A band-filling lower bound for the Hubbard model on the square lattice with diagonal bonds at n = 1/2

Spin-½ electrons move on an infinite two-dimensional lattice. The bond vectors, in the lattice basis, are of two types:
  α (sides): (1,0), (0,1), with t = 1
  β (diagonals): (1,1), (1,−1), with t = −0.3
Each site has eight bonds.

  H = −Σ_bonds t T_ij + Σ_sites U d_i,

with T_ij = Σ_σ (c†_iσ c_jσ + h.c.), n_i = n_i↑ + n_i↓ and d_i = n_i↑ n_i↓. Here U = 16. There are n = 1/2 electrons per site, and e is the ground-state energy per site. How well does Pauli's principle for the Hubbard operators bound e?

Bounds are rounded outwards (lower ones down, upper ones up). Gaps and percentages come from the printed numbers.

All sites are equivalent, so a ground state averaged over lattice symmetries and spin rotations has ⟨n_iσ⟩ = 1/4. Split c_σ into ξ_σ = c_σ(1 − n_−σ) and η_σ = c_σ n_−σ. Their mean anticommutators are 3/4 and 1/4, with no cross term. On a site Σ_σ η†η = 2d and ξ†η = 0, so for any μ and λ, H − μN is a quadratic form in (ξ, η). Each level ε of the hopping matrix gives it the block [[ε − μ, ε − λ], [ε − λ, ε − μ + 8]]. Since 0 ≤ A†A ≤ {A, A†} for any sum A of these operators, the matching block of occupations lies between 0 and diag(3/4, 1/4). Its least energy f is the sum of the negative eigenvalues of that diagonal matrix times the form's block. They solve E² − τE + D = 0, with τ the product's trace and D its determinant. With both spins,
  e ≥ 0.5μ + 2 avg f(ε),
where avg is the mean over the levels.

The band is ε = −2 cos k₁ − 2 cos k₂ + 0.6 cos(k₁ + k₂) + 0.6 cos(k₁ − k₂). Let w sum the products of t over the walks of j steps from the origin to each site. By j:
    1: 1 on (−1,0), (0,−1), (0,1), (1,0); −0.3 on (−1,−1), (−1,1), (1,−1), (1,1). Σw² = 4.36.
    2: 4.36 on (0,0); 2 on 4 sites; −1.2 on 4 sites; 1.18 on 4 sites; −0.6 on 8 sites; 0.09 on 4 sites. Σw² = 49.2516.
    3: 10.62 on 4 sites; −7.2 on (0,0); −5.643 on 4 sites; 3.81 on 8 sites; −3.6 on 4 sites; −1.8 on 4 sites; 1.54 on 4 sites; −0.981 on 8 sites; 0.27 on 8 sites; −0.027 on 4 sites. Σw² = 829.0516.
    4: 49.2516 on (0,0); 33.72 on 4 sites; −30.744 on 4 sites; 23.7544 on 4 sites; −16.896 on 8 sites; 10.4496 on 4 sites; −7.848 on 4 sites; 7.24 on 8 sites; −4.032 on 8 sites; 2.1286 on 4 sites; −1.524 on 8 sites; 1.08 on 4 sites; 0.5724 on 8 sites; −0.108 on 8 sites; 0.0081 on 4 sites. Σw² ≈ 16572.
The moment M_j = avg ε^j is (−1)^j w at the start, and M_2j = Σw². These and longer walks give M_1 = 0, M_2 = 4.36, M_3 = 7.2, M_4 = 49.2516, M_5 = 163.44, M_6 = 829.0516, M_7 = 3468.024 and M_8 ≈ 16572. Numbers marked ≈ are rounded from exact fractions, which the later steps use.

A site's |t| add up to 5.2, so x = ε/5.2 lies in [−1, 1], and any polynomial p(x) ≤ f there gives a bound. It suffices that p ≤ 0, p ≤ τ and p² − τp + D ≥ 0, which exact root isolation confirms. The mean of x^j is M_j/5.2^j, shown rounded where it is long.
  μ = −0.7, λ = −3: τ = ε + 2.7, D = 0.6375ε − 0.545625, p = −2.251x² + 1.345x − 0.201, and −0.35 + 2(−0.201 − 2.251 × 109/676) gives e ≥ −1.4780.
  μ = −1.4, λ = −2.2: τ = ε + 3.4, D = 1.2ε + 1.56, p = −2.462x⁴ + 3.662x³ − 1.362x² − 0.001, and −0.7 + 2(−0.001 − 1.362 × 109/676 + 3.662 × 0.051206 − 2.462 × 0.067361) gives e ≥ −1.0979.
  μ = −1.6, λ = −2.2: τ = ε + 3.6, D = 1.275ε + 1.9725, p = −1.95x⁶ + 5.492x⁵ − 5.506x⁴ + 2.211x³ − 0.207x² − 0.041x − 0.002, and −0.8 + 2(−0.002 − 0.207 × 109/676 + 2.211 × 0.051206 − 5.506 × 0.067361 + 5.492 × 0.042987 − 1.95 × 0.041934) gives e ≥ −1.0775.
For the last, with each entry rounded from its exact value:
ε | τ | D | roots | f | p
−5.2 | −1.600 | −4.658 | −3.102, 1.502 | −3.102 | −15.327
−3.9 | −0.300 | −3.000 | −1.889, 1.589 | −1.889 | −4.413
−2.6 | 1.000 | −1.343 | −0.762, 1.762 | −0.762 | −0.856
−1.3 | 2.300 | 0.315 | 0.146, 2.154 | 0 | −0.067
0 | 3.600 | 1.973 | 0.674, 2.926 | 0 | −0.002
1.3 | 4.900 | 3.630 | 0.910, 3.990 | 0 | −0.007
2.6 | 6.200 | 5.288 | 1.021, 5.179 | 0 | −0.001
3.9 | 7.500 | 6.945 | 1.082, 6.418 | 0 | −0.002
5.2 | 8.800 | 8.603 | 1.120, 7.680 | 0 | −0.003

Upper bounds come from trial states. Uncorrelated sites, filled at random so as to minimize just the on-site terms, have energy 0. A Hartree–Fock state (local spins up to 0.25, a net spin of 0.25 per site) gives e ≤ −0.8310. Separate strips holding 3/4 of the bonds, in matrix-product states of bond dimension 50, give e ≤ −0.7756. A gap is the distance from a lower bound to −0.8310, relative to the energy 0.8310 gained over the uncorrelated sites.

Higher degrees use longer walks:
highest degree allowed | μ | λ | lower bound | gap | seconds
2 | −0.7 | −3 | −1.4780 | 78% | 0.3
4 | −1.4 | −2.2 | −1.0979 | 32% | 0.3
6 | −1.6 | −2.2 | −1.0775 | 30% | 0.3
8 | −1.37 | −2.13 | −1.0654 | 28% | 0.4
12 | −1.34 | −2.02 | −1.0305 | 24% | 0.5
16 | −1.39 | −2 | −1.0224 | 23% | 0.9
24 | −1.35 | −1.97 | −1.0133 | 22% | 1

Bounding the two parts of H separately gives −1.0999 for the free band (at degree 24) and 0 for the on-site term, a gap of 32%. The table's last row closes 32% of that. With λ = μ, so that no multiple of ξ†η = 0 is added to H − μ Σ c†c, degree 24 gives −1.0331 in place of −1.0133.

Anderson's bound instead spreads one cell of H − μN over equivalent terms of an operator h on the sites 00 01 02 10 11 12, numbered from 1, and takes its lowest level over all particle numbers. Sites are named by position, so 10 is the site at (1,0). The best weights, at μ = −0.95, round to
  h = −1.12(T_12 + T_23 + T_45 + T_56)/4 − 0.36(T_14 + T_36)/2 − 0.52 T_25 + 0.6(T_15 + T_24 + T_26 + T_35)/4 + 6.68(d_1 + d_3 + d_4 + d_6)/4 + 9.32(d_2 + d_5)/2 + 0.44(n_1 + n_3 + n_4 + n_6)/4 + 0.51(n_2 + n_5)/2.
With 0, 1, 2, … electrons the lowest levels are about 0.00, −0.38, −0.552, −0.569, −0.527, −0.26, 0.37, 1.99, 3.67, 5.60, 7.65, 12.36, 17.90. The proved minimum gives e ≥ −0.5693 − 0.95 × 0.5 = −1.0443. A separate certificate, not shown, has less rounded coefficients, and its own minimum over all particle numbers gives −1.0437.
Below, U varies, and new upper bounds are from mean-field states.
U | separate parts | degree 24 | cluster | upper bound
4 | −1.0999 | −1.0280 | −1.1104 | −0.8451
8 | −1.0999 | −1.0195 | −1.0647 | −0.8310
16 | −1.0999 | −1.0133 | −1.0437 | −0.8310
32 | −1.0999 | −1.0094 | −1.0342 | −0.8310
64 | −1.0999 | −1.0072 | −1.0294 | −0.8309
The cluster never beats the degree-24 bound here.

Result: −1.0133 ≤ e ≤ −0.8310, a gap of 22%. The lower bound comes from band filling at degree 24, by a separate certificate that is not shown.